C–D stretches of bromoethylene, deuterated, with 2 quanta

In bromoethylene (SMILES C=CBr), take 2 C–D bonds that share their C atom (with D in place of H), namely those of the CD₂ group, and no other motion. With Δrᵢ a bond's extension and Morse parameters a = (1.91, 1.92) Å⁻¹, let xᵢ = aᵢΔrᵢ ∈ ℝ, pᵢ = −i∂/∂xᵢ and yᵢ = 1 − exp(−xᵢ). Masses, angles and B3LYP/def2-SVP force constants, rounded, give in cm⁻¹

H = 35.7p₁² + 36p₂² − 4.84p₁p₂ + 39000y₁² + 38200y₂² + 50y₁y₂.

With eigenvalues E₀ ≤ E₁ ≤ … counted by multiplicity, enclose the cluster E₃ to E₅, in which the bonds share 2 quanta. All claims are about this model, not about experiment.

Bounds, including derived ones and the highest Ritz value, are rounded outwards (lower ones down, upper ones up), and the fraction paid for each cross term is rounded up. Percentages come from the printed numbers.

Uncoupled, the Morse levels are 2359.915(v + ½) − 35.7(v + ½)² for bond 1 and 2345.378(v + ½) − 36(v + ½)² for bond 2. In products of those states the cluster's diagonal energies are 6840.4 for |20⟩; 6896.7 for |11⟩; 6809.5 for |02⟩. Moving one quantum gives elements such as ⟨20|H|11⟩ = −103.6; for harmonic bonds 1 and 2 with a single quantum it would be −2.42·32.81 + 25/32.81 = −78.6, where 32.81 is the geometric mean of √(39000/35.7) and √(38200/36). The eigenvalues of this block are the usual local-mode estimate, and are not bounds.

To count levels, pay for each cross term out of its two squares (2|ab| ≤ a² + b²). That leaves 0.932 of the pᵢ² terms and 0.999 of the yᵢ² terms, so H is at least a sum of Morse oscillators with levels 2277.126(v + ½) − 33.2724(v + ½)² for bond 1 and 2263.099(v + ½) − 33.552(v + ½)² for bond 2. It gives E₃ ≥ 6578.2, which is 125 too low. But it has just 6 states with at most 2 quanta, and the lowest of the others, |03⟩, proves E₆ ≥ 8640.

That is 1628 above the highest Ritz value in those 6 products, 7012.12, so Temple's inequality, with that Ritz vector's variance, gives E₅ ≥ 6999.48. For the other levels it would divide by spacings inside the cluster. Lehmann's method needs only the outer gap: if (H − λ)(H − 8640) is negative on a j-dimensional space, then E_(6−j) > λ. The table gives the distance between Lehmann's and Ritz's bounds before rounding, for three levels and for the widest in the cluster, which is also given relative to the cluster's spread of 304.

quanta in the basis | functions | E₀ | E₃ | E₅ | widest | widest/spread | time
≤ 2 | 6 | 0.059 | 11 | 13 | 13 | 4.3% | 30 ms
≤ 4 | 15 | 0.00023 | 1.5 | 0.45 | 1.5 | 0.49% | 30 ms
≤ 6 | 28 | 3.4×10⁻⁶ | 0.0056 | 0.0086 | 0.0087 | 0.0029% | 30 ms
≤ 8 | 45 | 9.6×10⁻⁸ | 0.00020 | 0.00015 | 0.00020 | 6.6×10⁻⁵% | 40 ms

The best enclosures are 2333.39351 ≤ E₀ ≤ 2333.39352 and the following. The last column is the Ritz state's weight on products with all quanta in one bond, uncertified.

level | enclosure | block's eigenvalue | which is | weight
E₃ | [6703.17491, 6703.17512] | 6707.35 | too high | 0.63
E₄ | [6823.88307, 6823.88326] | 6828.00 | too high | 0.99
E₅ | [7007.46042, 7007.46058] | 7011.32 | too high | 0.38

The same calculation encloses the lower clusters. The lowest 2 levels of a cluster span [151.04, 151.05] with 1 quantum and [120.70, 120.71] with 2. So for these C–D bonds the span provably shrinks from 1 to 2 quanta.

Gaps and ratios use the printed bounds unless stated. Intermediate decimals and uncertified values are each rounded from full precision.